The zero-point energy of springs on a star with four arms

Each site has a position x and a momentum p = −i∂/∂x. Enclose the lowest eigenvalue E₀ of
  (a) 2H = Σ pᵢ² + 2x₁² + x₂² + x₃² + x₄² + x₅² + 3(x₁ − x₂)² + 3(x₁ − x₃)² + 3(x₁ − x₄)² + 3(x₁ − x₅)²
  (b) 2H = Σ pᵢ² + 2x₁² + 2x₂² + x₃² + x₄² + 2x₅² + 4(x₁ − x₂)² + 4(x₁ − x₃)² + 4(x₁ − x₄)² + 4(x₁ − x₅)²
  (c) 2H = Σ pᵢ² + 4x₁² + 2x₂² + 2x₃² + 2x₄² + 2x₅² + (x₁ − x₂)² + (x₁ − x₃)² + (x₁ − x₄)² + (x₁ − x₅)²

Bounds are rounded outwards (lower ones down, upper ones up), and the rounded matrix W has its diagonal lowered where the proof needs it. Percentages come from the rounded numbers as printed.

(a) The potential is xᵀKx/2, with K = [[14, −3, −3, −3, −3], [−3, 4, 0, 0, 0], [−3, 0, 4, 0, 0], [−3, 0, 0, 4, 0], [−3, 0, 0, 0, 4]]. Dropping the springs gives E₀ ≥ 2 + √2/2 ≥ 2.7071, and a product of Gaussians gives E₀ ≤ ½Σ√Kᵢᵢ = 4 + √14/2 ≤ 5.8709. The exact answer is ½ tr √K, so let W be a rounded, symmetric √K. With A = ∇ + Wx and R = K − W², 2H = A†·A + ΣWᵢᵢ + xᵀRx. If R is diagonally dominant then R ⪰ 0, and ½ tr W is a lower bound. The energy of the state exp(−xᵀWx/2) exceeds that by ¼ tr(RW⁻¹), which is at most (tr R)/(4w) if W ⪰ w > 0.

Keeping only the diagonal and the bonds, take W = [[3.4, −0.6, −0.6, −0.6, −0.6], [−0.6, 1.6, 0, 0, 0], [−0.6, 0, 1.6, 0, 0], [−0.6, 0, 0, 1.6, 0], [−0.6, 0, 0, 0, 1.6]].
Then R = [[1, 0, 0, 0, 0], [0, 1.08, −0.36, −0.36, −0.36], [0, −0.36, 1.08, −0.36, −0.36], [0, −0.36, −0.36, 1.08, −0.36], [0, −0.36, −0.36, −0.36, 1.08]], whose diagonal dominates by 1, 0, 0, 0, 0. So E₀ ≥ 4.9. Gershgorin's discs give w = 1, and E₀ ≤ 4.9 + 5.32/(4·1) = 6.23, which does not improve on the earlier upper bound.

Take W = [[3.54, −0.58, −0.58, −0.58, −0.58], [−0.58, 1.88, −0.1, −0.1, −0.1], [−0.58, −0.1, 1.88, −0.1, −0.1], [−0.58, −0.1, −0.1, 1.88, −0.1], [−0.58, −0.1, −0.1, −0.1, 1.88]].
Then R = [[0.1228, −0.0304, −0.0304, −0.0304, −0.0304], [−0.0304, 0.0992, 0.0196, 0.0196, 0.0196], [−0.0304, 0.0196, 0.0992, 0.0196, 0.0196], [−0.0304, 0.0196, 0.0196, 0.0992, 0.0196], [−0.0304, 0.0196, 0.0196, 0.0196, 0.0992]], whose diagonal dominates by 0.0012, 0.01, 0.01, 0.01, 0.01. So E₀ ≥ 5.53. Gershgorin's discs give w = 1, and E₀ ≤ 5.53 + 0.5196/(4·1) = 5.6599.

Hence 5.53 ≤ E₀ ≤ 5.6599, a gap of 4.4% of the upper bound on what the springs add (5.6599 − 2.7071 = 2.9528). Numerically (uncertified) E₀ ≈ 5.5954, so the lower bound has 50% of the slack.

(b) Now K = [[18, −4, −4, −4, −4], [−4, 6, 0, 0, 0], [−4, 0, 5, 0, 0], [−4, 0, 0, 5, 0], [−4, 0, 0, 0, 6]]. Without springs, E₀ ≥ 1 + 3√2/2 ≥ 3.1213, and a product of Gaussians gives E₀ ≤ ½Σ√Kᵢᵢ = 3√2/2 + √5 + √6 ≤ 6.8069.

Keeping only the diagonal and the bonds, take W = [[3.8, −0.7, −0.7, −0.7, −0.7], [−0.7, 1.9, 0, 0, 0], [−0.7, 0, 1.7, 0, 0], [−0.7, 0, 0, 1.7, 0], [−0.7, 0, 0, 0, 1.9]].
Then R = [[1.6, −0.01, −0.15, −0.15, −0.01], [−0.01, 1.9, −0.49, −0.49, −0.49], [−0.15, −0.49, 1.62, −0.49, −0.49], [−0.15, −0.49, −0.49, 1.62, −0.49], [−0.01, −0.49, −0.49, −0.49, 1.9]], whose diagonal dominates by 1.28, 0.42, 0, 0, 0.42. So E₀ ≥ 5.5. Gershgorin's discs give w = 1, and E₀ ≤ 5.5 + 8.64/(4·1) = 7.66, which does not improve on the earlier upper bound.

Take W = [[3.95, −0.65, −0.7, −0.7, −0.65], [−0.65, 2.3, −0.1, −0.1, −0.1], [−0.7, −0.1, 2.05, −0.1, −0.1], [−0.7, −0.1, −0.1, 2.05, −0.1], [−0.65, −0.1, −0.1, −0.1, 2.3]].
Then R = [[0.5725, −0.1425, 0, 0, −0.1425], [−0.1425, 0.2575, −0.04, −0.04, 0.0175], [0, −0.04, 0.2775, −0.1, −0.04], [0, −0.04, −0.1, 0.2775, −0.04], [−0.1425, 0.0175, −0.04, −0.04, 0.2575]], whose diagonal dominates by 0.2875, 0.0175, 0.0975, 0.0975, 0.0175. So E₀ ≥ 6.325. Gershgorin's discs give w = 1.05, and E₀ ≤ 6.325 + 1.6425/(4·1.05) = 3761/560 ≤ 6.7161.

Hence 6.325 ≤ E₀ ≤ 6.7161, a gap of 11% of the upper bound on what the springs add (6.7161 − 3.1213 = 3.5948). Numerically E₀ ≈ 6.4825, so the upper bound has 60% of the slack.

(c) Now K = [[8, −1, −1, −1, −1], [−1, 3, 0, 0, 0], [−1, 0, 3, 0, 0], [−1, 0, 0, 3, 0], [−1, 0, 0, 0, 3]]. Without springs, E₀ ≥ 1 + 2√2 ≥ 3.8284, and a product of Gaussians gives E₀ ≤ ½Σ√Kᵢᵢ = √2 + 2√3 ≤ 4.8784.

Take W = [[2.6, −0.2, −0.2, −0.2, −0.2], [−0.2, 1.6, 0, 0, 0], [−0.2, 0, 1.6, 0, 0], [−0.2, 0, 0, 1.6, 0], [−0.2, 0, 0, 0, 1.6]].
Then R = [[1.08, −0.16, −0.16, −0.16, −0.16], [−0.16, 0.4, −0.04, −0.04, −0.04], [−0.16, −0.04, 0.4, −0.04, −0.04], [−0.16, −0.04, −0.04, 0.4, −0.04], [−0.16, −0.04, −0.04, −0.04, 0.4]], whose diagonal dominates by 0.44, 0.12, 0.12, 0.12, 0.12. So E₀ ≥ 4.5. Gershgorin's discs give w = 1.4, and E₀ ≤ 4.5 + 2.68/(4·1.4) = 697/140 ≤ 4.9786, which does not improve on the earlier upper bound.

Take W = [[2.76, −0.22, −0.22, −0.22, −0.22], [−0.22, 1.68, −0.02, −0.02, −0.02], [−0.22, −0.02, 1.68, −0.02, −0.02], [−0.22, −0.02, −0.02, 1.68, −0.02], [−0.22, −0.02, −0.02, −0.02, 1.68]].
Then R = [[0.1888, −0.0364, −0.0364, −0.0364, −0.0364], [−0.0364, 0.128, 0.018, 0.018, 0.018], [−0.0364, 0.018, 0.128, 0.018, 0.018], [−0.0364, 0.018, 0.018, 0.128, 0.018], [−0.0364, 0.018, 0.018, 0.018, 0.128]], whose diagonal dominates by 0.0432, 0.0376, 0.0376, 0.0376, 0.0376. So E₀ ≥ 4.74. Gershgorin's discs give w = 1.4, and E₀ ≤ 4.74 + 0.7008/(4·1.4) = 4257/875 ≤ 4.8652.

Hence 4.74 ≤ E₀ ≤ 4.8652, a gap of 12% of the upper bound on what the springs add (4.8652 − 3.8284 = 1.0368). Numerically E₀ ≈ 4.8310, so the lower bound has 73% of the slack.